Glauber dynamics of the hard-core gas on the honeycomb bilayer

Every site of the honeycomb bilayer (each site has 3 in-plane bonds and 1 interlayer bond) has a particle (●) or none (○). A configuration's weight has a factor 0 per bond with both ends occupied and 1/4 per particle. At rate 1 each site is redrawn given the rest. Bound the generator's least nonzero decay rate Δ, for all large periodic systems whose sides are multiples of 6 cells.

All bounds and ranges are rounded outwards (lower limits down, upper ones up). The percentage width comes from the printed bounds.

Dobrushin's bound. A one-site difference between two coupled copies heals at rate 1. It spreads to a neighbour no faster than its influence, the total variation by which it changes that neighbour's law. So Δ ≥ 1 − Σ influence. Throughout, outside neighbours are treated as independent, even if shared or adjacent, which only adds cases. A site's law, as one neighbour (the partner) changes, with one row for each value of its odds:
other neighbours | odds ●:○ without the partner | P(●) if the partner is ●, ○ | influence
in-plane bond:
in-plane ●●, interlayer ● | 0:1 | 0, 0 | 0
in-plane ○○, interlayer ○ | 1:4 | 0, 1/5 | 1/5
interlayer bond:
in-plane ●●● | 0:1 | 0, 0 | 0
in-plane ○○○ | 1:4 | 0, 1/5 | 1/5
Here 1 − (3·1/5 + 1·1/5) gives Δ ≥ 1/5.

Pairs. Minus the generator is a sum H of projectors hₓ = 1 − (conditional average over site x), which commute unless adjacent, so H² ≥ H + Σ{h,h′} over bonds. Also {h,h′} ≥ −c(h + h′), with c the two sites' maximal correlation given the rest. The largest distinct values:
bond | their odds without each other | joint weights | c²
in-plane | 1:4, 1:4 | [[0,1], [1,4]] | 1²/(1·5·1·5) = 1/25
interlayer | 1:4, 1:4 | [[0,1], [1,4]] | 1²/(1·5·1·5) = 1/25
So the largest c on each bond equals the largest influence, and this gains nothing on Dobrushin.

Clusters. A semidefinite program shares the products in H² among the bonds and the connected sets of k sites, so that each set's Σb{h,h′} + Σah is ≥ 0 for every boundary. Then Δ ≥ 1 − Σa, summed over the sets that contain a site.
k | shapes | boundary cases | Δ ≥ (each a constant) | Δ ≥ (each a depends on the neighbours) | unknowns in the latter | seconds
2 | 2 | 4 | 0.199 | 0.199 | 2 | 0.01
3 | 2 | 16 | 0.281 | 0.281 | 12 | 0.03
4 | 6 | 61 | 0.348 | 0.348 | 39 | 0.1
5 | 10 | 243 | 0.403 | 0.403 | 120 | 0.5
Without the positive products of non-neighbours, k = 5 gives 0.243.

Upper bound. Δ ≤ ⟨H²⟩/⟨H⟩ for any test function. Take Σεₓuₓ, with u = 1, 0 on ●, ○ and ε alternating in sign. With dₓ = hₓuₓ, the ratio is 1 + 2Σ_bonds Re(ε*ε′)⟨dd′⟩/Σ_sites |ε|²⟨d²⟩. Each average lies between its extremes over all boundary conditions of a surrounding patch:
patch | ⟨d²⟩ | ⟨dd′⟩ in-plane | ⟨dd′⟩ interlayer | Δ ≤
8 sites (0.02 s) | 0.074 to 0.146 | 0.0086 to 0.0267 | 0.0091 to 0.0267 | 0.761
10 sites (0.02 s) | 0.074 to 0.132 | 0.0086 to 0.0236 | 0.0091 to 0.0267 | 0.736
14 sites (0.03 s) | 0.074 to 0.107 | 0.0086 to 0.019 | 0.0091 to 0.0207 | 0.674
20 sites (0.5 s) | 0.084 to 0.107 | 0.0086 to 0.0136 | 0.0091 to 0.0123 | 0.674
Per cell, the last is 1 + (−12·0.0086 − 4·0.0091)/(4·0.107). So 0.403 ≤ Δ ≤ 0.674, a width of 40% of the upper bound.